A Delsarte–Yudin test of the axes through the vectors with 4 nonzero entries ±1 in 8 dimensions as a ground state of 1/(r² + 2) on ℝP⁷

N = 560 undirected axes in ℝ⁸ act as classical particles. Two at an angle θ have the distance r = sin θ. The energy E sums 1/(r² + 2) over all 156520 pairs, and E₀ is its minimum. The candidate is the axes through the vectors in ℝ⁸ with 4 entries ±1 and any others 0, normalized.

Bounds are rounded outwards (lower ones down, upper ones up). Unlike other decimals, differences from a bound (also as percentages) use its printed value.

A vector that shares j nonzero positions with a given one, i of them with the opposite sign, can be chosen in C(4, j) C(j, i) C(4, 4 − j) 2^(4 − j) ways, and the inner product is (j − 2i)/4. Opposite points share an axis, so the counts at ± each inner product are added and halved.

With t = cos²θ, a pair has f(t) = 1/(3 − t). The zonal polynomials of ℝP⁷ are P₁ = (8t − 1)/7, P₂ = (40t² − 20t + 1)/21, P₃ = (896t³ − 840t² + 180t − 5)/231, P₄ = (3840t⁴ − 5376t³ + 2240t² − 280t + 5)/429, P₅ = (22528t⁵ − 42240t⁴ + 26880t³ − 6720t² + 560t − 7)/1001, … Decimals are calculated from unrounded values, and then rounded.
t | partners n | f | P₁ | P₂ | P₃ | P₄ | P₅
0 | 155 | 1/3 | −1/7 | 1/21 | −5/231 | 5/429 | −1/143
1/16 | 224 | 16/47 | −1/14 | −1/224 | 17/1232 | −427/36608 | 3937/512512
1/4 | 148 | 4/11 | 1/7 | −1/14 | 1/154 | 2/143 | −10/1001
9/16 | 32 | 16/39 | 1/2 | 11/96 | −23/528 | −4129/109824 | 415/73216
So E/N = ½ Σ n f = 3929131/40326. The candidate's structure factors S_k = 1 + Σ n P_k are S₁ = 0, S₂ = 10/21, S₃ = 10/33, S₄ = 35/33, S₅ = 340/1001, so it's a 1-design. Any configuration's S_k are sums of squares, and for h = Σ c_k P_k,
2E/N = 560c₀ − h(1) + Σ n (f − h) + Σ_(k≥1) c_k S_k.
A bound needs h ≤ f and c₁, c₂, … ≥ 0.

Interpolating f at its own 0, 1/16, 1/16, 1/4, 1/4, 9/16, 9/16 gives Newton coefficients 1/3, 16/141, 256/6627, 1024/72897, 4096/801867, 0.0020956222, 0.00085974243, and h = 0.34884375 + 0.11703252 P₁ + 0.02762001 P₂ + 0.0053867856 P₃ + 0.00092418638 P₄ + 0.00013779807 P₅ + (1.4273068×10⁻⁵) P₆. It proves E₀/N ≥ 97.42627, and misses the candidate by (c₂S₂ + c₃S₃ + c₄S₄ + c₅S₅ + c₆S₆)/2 ≈ 0.00792.

In an ideal 4-design, the 559 partners would have Σt = 69, Σt² = 20, Σt³ = 31/4, Σt⁴ = 27/8. Radau quadrature puts them at 0 and the roots of 308t² − 178t + 17, that is at 0, 0.1207, 0.4572, with weights 198.88, 284.26, 75.86. Let h touch f nearby. The divided differences of f at 0, 1/5, 1/5, 1/2, 1/2 are
order 0: 1/3, 5/14, 5/14, 2/5, 2/5
order 1: 5/42, 25/196, 1/7, 4/25
order 2: 25/588, 5/98, 2/35
order 3: 5/294, 1/49
order 4: 1/147
Newton's products expand as
t = 1/8 + (7/8) P₁
t(t − 1/5) = 1/80 + (21/80) P₁ + (21/40) P₂
t(t − 1/5)² = 9/1600 + (151/1600) P₁ + (903/3200) P₂ + (33/128) P₃
t(t − 1/5)²(t − 1/2) = 1/4000 + (17/1280) P₁ + (2107/32000) P₂ + (33/256) P₃ + (143/1280) P₄
So h = 273493/784000 + (22019/188160) P₁ + (9263/336000) P₂ + (33/6272) P₃ + (143/188160) P₄. The slack f − h = (1/147)t(t − 1/5)²(t − 1/2)²/(3 − t) is nonnegative on [0, 1). Hence E₀/N ≥ (560c₀ − h(1))/2 = (560 × 273493/784000 − 3671/7350)/2, and
97.42634 ≤ E₀/N ≤ 97.43419.

These bounds differ by 0.00785, which is 12% of the 0.0676 saved over random positions. Of the slack, 0.7% comes from t = 1/16, 0.1% from t = 1/4, 0.2% from t = 9/16, 83.7% from S₂, 10.2% from S₃ and 5.1% from S₄.

Lower degrees give 97.16 (degree 1, contacts at 0.123), 97.409 (degree 2, contacts at 0, 0.29) and 97.4256 (degree 3, contacts at 0.051, 0.409).